The ground-state spin of Fe₁₁ as an 11-site fragment of the triangular lattice

All 11 sites are Fe³⁺ (s = 5/2). H = Σ J Sᵢ·Sⱼ over 14 bonds (model values, cm⁻¹):
J = 10 on 1–2, 1–4, 2–4, 3–6, 4–7, 4–8, 5–9, 6–7, 6–10, 7–8, 7–10, 8–9, 8–11, 9–11
Without diagonalizing, which total spin from 1/2 to 55/2 has the least energy E(S)? M is the total Sᶻ.

Bounds are rounded outwards (lower ones down, upper ones up). Differences and the percentage come from the printed bounds.

Lieb–Mattis fails on the loop 1–2–4–1, with its 3 antiferromagnetic bonds. A best collinear state turns 2, 5, 6, 8 down and frustrates 1–4, 4–7, 7–10, 9–11, for an energy −875 + 2×250 = −375 and |M| = 15/2. Others tie with it at |M| = 5/2 and 25/2. A matrix-product state certifies E(5/2) ≤ −607.86. Any sector with a lower bound above that is out.

Split H − 35M into solvable pieces, whose minima add up to a lower bound. S(A) sums the spins on the sites A, and a ⊗ b → c gives the sizes of two spins and of their sum. M′ is a piece's own M:
  10 S₃·S₆ − 10M′ is least at 5/2 ⊗ 5/2 → 0: 10×(−8.75) − 10×0 = −87.5; likewise S₅·S₉
  5 S(1,2,4)² − 25M′ is least at spin 3/2: 5×3.75 − 25×(3/2) = −18.75
  5 S(4,7,8)² − 10M′ is least at spin 1/2: 5×0.75 − 10×(1/2) = −1.25
  5 S(6,7,10)² − 25M′ is least at spin 3/2: 5×3.75 − 25×(3/2) = −18.75; likewise S(8,9,11)²
The pieces' fields total 25 on 1, 2, 10, 11; 10 on 3, 5; 25 + 10 = 35 on 4, 6, 7, 8, 9. The field missing on single spins costs at most 4×10×(5/2) + 2×25×(5/2) = 225. Subtract the squares' s(s+1) terms, 525. The sum is −2×87.5 − 18.75 − 1.25 − 2×18.75 − 225 − 525 = −982.5, so at M = S, E(S) ≥ −982.5 + 35S. That reaches −607.86 at S ≈ 10.70, and excludes S ≥ 23/2.

A moment bound minimizes ⟨H⟩ requiring only ⟨O†O⟩ ≥ 0 for spin polynomials O of a given degree (at degree 3, scalars and vectors on connected sites), and that S² acts as S(S+1) in the moments used. Optimality adds two facts about a sector's lowest state: ⟨[H, Sᵢ·Sⱼ×Sₖ]⟩ = 0, and ⟨[O, [H, O]]⟩ ≥ 0 for O = Σ c Sᵢ·Sⱼ. Certified bounds on E(S) (costs are for S = 5/2), with a dash where one wasn't run:
S | multiplets | degree 1 (26 moments, <0.1 s) ≥ | degree 2 (612, 0.5 s) ≥ | + optimality (612, 0.9 s) ≥ | + degree 3 (1655, 4 s) ≥ | trial ≤
1/2 | 727,650 | −700.01 | −623.24 | −619.57 | −613.07 | −606.81
3/2 | 1,394,855 | −700.01 | −623.30 | −619.77 | −613.23 | −607.57
5/2 | 1,949,156 | −700.01 | −623.20 | −619.71 | −613.20 | −607.86
7/2 | 2,352,680 | −700.01 | −622.69 | −619.40 | −612.92 | −607.25
9/2 | 2,586,220 | −700.01 | −620.81 | −617.85 | −611.40 | −606.40
11/2 | 2,650,165 | −700.00 | −616.15 | −613.36 | −606.93 | –
13/2 | 2,562,406 | −698.06 | −607.86 | −605.15 | – | –
15/2 | 2,353,890 | −692.51 | −595.54 | – | – | –
17/2 | 2,062,830 | −683.10 | −579.05 | – | – | –
19/2 | 1,728,705 | −669.60 | −558.22 | – | – | –
21/2 | 1,387,100 | −651.75 | −532.79 | – | – | –
The spins not listed are already excluded.

Degree 1 removes none; degree 2 removes S = 15/2 to 21/2; optimality removes S = 13/2; degree 3 removes S = 11/2. E(5/2) is enclosed to 5.34 cm⁻¹ (0.88% of 607.86). The bounds don't decide among S = 1/2 to 9/2. The trial energy for S = 3/2 is 0.29 cm⁻¹ above that for 5/2, and E(3/2) is enclosed to 5.66.

Uncertified mean ⟨Sᶻᵢ⟩ at M = S = 5/2 in the last relaxation (trial state in brackets): 0.08 (−0.33) on {1,2}, 1.26 (1.17) on {3,5}, −0.16 (0.75) on {4}, −1.05 (−0.98) on {6,9}, 0.07 (−0.39) on {7,8}, 0.98 (1.40) on {10,11}. Over all sites they add up to M, apart from rounding.